Quenched free energy of a disordered three-state Potts chain in fields

Each site of an infinite chain has one of three colours. A step adds a site, with weight u, v or w for its colour, times x if it repeats the last one. Steps are independently of type A with (u, v, w) = (3, 1, 1), B with (u, v, w) = (1, 3, 1) or C with (u, v, w) = (1, 1, 3), with probabilities 1/2, 1/4 and 1/4, and x = 2 throughout. Bound γ = lim ⟨ln Z⟩/N = −βf per step.

Bounds are rounded outwards (lower ones down, upper ones up), and the gaps between them come from the printed numbers.

The state is the last colour. From the old state (row) to the new (column), the transfer matrices are A = [6 1 1; 3 2 1; 3 1 2], B = [2 3 1; 1 6 1; 1 3 2] and C = [2 1 3; 1 2 3; 1 1 6].

By Jensen, averaging Z itself bounds γ from above: (1/2)A + (1/4)B + (1/4)C = [8 3 3; 4 6 3; 4 3 6]/2 has the characteristic polynomial 4λ³ − 40λ² + 99λ − 72 and top eigenvalue (17 + √97)/4 ≈ 6.7122, so γ ≤ 1.9040. Multiplying each type's matrix by some c > 0 only adds ⟨ln c⟩ to γ, but can improve this annealed bound (Morita). Annealing shifts the types' frequencies to 0.520514, 0.239743 and 0.239743, and c = (12, 13, 13) counters that. It gives [98 38 38; 49 76 38; 49 38 76]/2, with eigenvalue 53 + √947 ≈ 83.7734, and subtracting (1/2) ln 12 + (1/4) ln 13 + (1/4) ln 13 leaves γ ≤ 1.9032. Such weights on runs of 2 and 3 steps give 1.901755 and 1.9016884. From below, ln Z is convex in the entries' logarithms, so each entry may be replaced by its geometric mean: [3.464102 1.316074 1.316074; 1.732051 2.632148 1.316074; 1.732051 1.316074 2.632148] has eigenvalue 5.855024, and γ ≥ 1.7673.

End the product of matrices with the column e = (1, 1, 1), which doesn't change γ. A step M after the k steps W multiplies Z by a weighted mean of the ratios of WMe's components to We's, whatever came earlier. So the mean logarithms of the least and greatest ratio bound γ.
k = 0: Ae = (8, 6, 6): 6 to 8; Be = (6, 8, 6): 6 to 8; Ce = (6, 6, 8): 6 to 8. So ln 6 ≤ γ ≤ ln 8, or 1.791 ≤ γ ≤ 2.080.
k = 1: AAe = (60, 42, 42): 7 to 15/2; ABe = (50, 40, 38): 25/4 to 20/3; ACe = (50, 38, 40): 25/4 to 20/3; BAe = (40, 50, 38): 25/4 to 20/3; BBe = (42, 60, 42): 7 to 15/2; BCe = (38, 50, 40): 25/4 to 20/3; CAe = (40, 38, 50): 25/4 to 20/3; CBe = (38, 40, 50): 25/4 to 20/3; CCe = (42, 42, 60): 7 to 15/2. So 1.875 ≤ γ ≤ 1.942.
k = 2: AAAe = (444, 306, 306): 51/7 to 37/5; AABe = (378, 268, 266): 63/10 to 134/21; AACe = (378, 266, 268): 63/10 to 134/21; ABAe = (328, 258, 246): 129/20 to 164/25; ABBe = (354, 288, 270): 177/25 to 36/5; ABCe = (318, 254, 244): 127/20 to 122/19; ACAe = (328, 246, 258): 129/20 to 164/25; ACBe = (318, 244, 254): 127/20 to 122/19; ACCe = (354, 270, 288): 177/25 to 36/5; BAAe = (288, 354, 270): 177/25 to 36/5; BABe = (258, 328, 246): 129/20 to 164/25; BACe = (254, 318, 244): 127/20 to 122/19; BBAe = (268, 378, 266): 63/10 to 134/21; BBBe = (306, 444, 306): 51/7 to 37/5; BBCe = (266, 378, 268): 63/10 to 134/21; BCAe = (244, 318, 254): 127/20 to 122/19; BCBe = (246, 328, 258): 129/20 to 164/25; BCCe = (270, 354, 288): 177/25 to 36/5; CAAe = (288, 270, 354): 177/25 to 36/5; CABe = (254, 244, 318): 127/20 to 122/19; CACe = (258, 246, 328): 129/20 to 164/25; CBAe = (244, 254, 318): 127/20 to 122/19; CBBe = (270, 288, 354): 177/25 to 36/5; CBCe = (246, 258, 328): 129/20 to 164/25; CCAe = (268, 266, 378): 63/10 to 134/21; CCBe = (266, 268, 378): 63/10 to 134/21; CCCe = (306, 306, 444): 51/7 to 37/5. So 1.895 ≤ γ ≤ 1.911.

Gaps are relative to the plain annealed bound's excess over the last row's midpoint, 0.0023.
k | sequences | γ ≥ | γ ≤ | gap | time
2 | 27 | 1.895 | 1.911 | 696% | <0.01 s
3 | 81 | 1.9002 | 1.9035 | 143% | <0.01 s
4 | 243 | 1.90136 | 1.90207 | 31% | <0.01 s
5 | 729 | 1.90161 | 1.90177 | 7.0% | <0.01 s
6 | 2,187 | 1.901669 | 1.901703 | 1.5% | <0.01 s
7 | 6,561 | 1.9016815 | 1.9016888 | 0.32% | 0.03 s
8 | 19,683 | 1.9016842 | 1.9016859 | 0.074% | 0.1 s
10 | 177,147 | 1.901684962 | 1.901685038 | 0.0033% | 0.8 s

The periodic chain ABCA = [1146 395 495; 909 318 395; 873 303 382] grows at 1.8793 per step, below γ. Long pure stretches, with eigenvalues (9 + √33)/2, (9 + √33)/2 and (9 + √33)/2, give 1.9977, above γ.